Two-photon Rabi model with a Stark term: lowest level of a sector

A doublet (σz = ±1, σ₊ = σ₋† = |↑⟩⟨↓|) couples to an untruncated oscillator a. In units of a's quantum,
H = a†a + σz + 0.25σz a†a + 0.3(a² + a†²)(σ₊ + σ₋).
Enclose the lowest energy E among the states that H connects to |0,↓⟩ (no quanta).

Bounds are rounded outwards (lower ones down, upper ones up). Gaps, misses and percentage errors come from the printed numbers.

a²σ₊ annihilates |0,↓⟩, and a†²σ₊ and a†²σ₋ alternately generate |0,↓⟩, |2,↑⟩, |4,↓⟩, |6,↑⟩, |8,↓⟩, …. In this chain d(n) = ⟨n|H|n⟩ and β(n) = ⟨n−1|H|n⟩², counting sites from 0.
|4j,↓⟩: d(2j) = 4j − 1 − 0.25(4j) = 3j − 1, β(2j) = 0.09(4j)(4j−1).
|4j+2,↑⟩: d(2j+1) = (4j+2) + 1 + 0.25(4j+2) = 5j + 3.5, β(2j+1) = 0.09(4j+2)(4j+1).
Thus d = −1, 3.5, 2, 8.5, 5, 13.5, 8, 18.5, … and β = 0, 0.18, 1.08, 2.7, 5.04, 8.1, 11.88, 16.38, ….

For any weight q > 0, a link can lower the energy by at most qψ(n)² + (β/q)ψ(n−1)², by a completed square. So H ≥ diag R, with R(n) = d(n) − q(n) − β(n+1)/q(n+1) and q(0) = 0. The weights q(2j) = 0.4(4j) and q(2j+1) = 4j+2 give
R(2j) = 3j − 1 − 0.4(4j) − 0.09(4j+1) = 1.04j − 1.09,
R(2j+1) = 5j + 3.5 − (4j+2) − 0.225(4j+3) = 0.1j + 0.825.
So R = −1.09, 0.825, −0.05, 0.925, 0.99, … and E ≥ R(0) = −1.09.

Now keep sites 0 to 3 exact. For the tail, q(2j) = 0.625(4j) and q(2j+1) = 4j+2 give
R(2j) = 3j − 1 − 0.625(4j) − 0.09(4j+1) = 0.14j − 1.09,
R(2j+1) = 5j + 3.5 − (4j+2) − 0.144(4j+3) = 0.424j + 1.068.
Beyond site 3, R(n) ≥ R(4) = −0.81 ≥ x = −1.0436, so there the pivots of H − x, eliminated inwards by p(n) = d(n) − x − β(n+1)/p(n+1), are at least q(n). From q(4) = 5, rounding down:
p(3): 9.5436 − 5.04/5 → 8.5356
p(2): 3.0436 − 2.7/8.5356 → 2.7272
p(1): 4.5436 − 1.08/2.7272 → 4.1475
p(0): 0.0436 − 0.18/4.1475 → 0.0002
All are positive, so E ≥ −1.0436. The state ψ = (100, −10, 4, −1) has Σψ² = 10117 and Σdψ² = −10000 + 350 + 32 + 8.5 = −9609.5, and the links subtract 2(1000√0.18 + 40√1.08 + 4√2.7) ≥ 944.8, so ⟨H⟩ ≤ (−9609.5 − 944.8)/10117 ≤ −1.0432.

The coupling lowers the level by S = d(0) − E ≈ 0.0434. Each row is a separate certificate, whose pivots keep more digits than the worked ones.
last site kept | lower (pivots) | upper (chain cut there) | gap/S | time
1 | −1.0438 | −1.0396 | 0.097 | 3 ms
2 | −1.04362 | −1.04297 | 0.015 | 2 ms
3 | −1.043401 | −1.043351 | 0.0012 | 2 ms
4 | −1.0433985 | −1.0433915 | 1.6e-4 | 3 ms
5 | −1.04339670 | −1.04339606 | 1.5e-5 | 4 ms
6 | −1.043396660 | −1.043396573 | 2.0e-6 | 3 ms

The bound −1.09 misses by 107% of S, of which 46% is ⟨R⟩ − R(0) and 54% the dropped squares. Uncertified, ⟨a†a⟩ ≈ 0.0271 and ⟨σz⟩ ≈ −0.979.

Second-order perturbation theory about site 0 gives −1 − 0.18/4.5 ≈ −1.04000, which is too high by 7.8% of S. Fourth order adds (0.18/4.5²)(0.18/4.5 − 1.08/3) ≈ −0.00284, and the sum, −1.04284, is too high by 1.3% of S. Without the odd links (rotating-wave approximation) the lowest level is the unpaired |0,↓⟩, at −1, which is too high by 100% of S.

With the couplings scaled by λ, new round weights, and the miss and S taken from each row's upper bound:
λ | bound from the least R | E | its miss/S
0.25 | −1.00563 | [−1.00252, −1.00251] | 124%
0.5 | −1.01875 | [−1.01019, −1.01018] | 84%
1.5 | −1.270 | [−1.115, −1.114] | 137%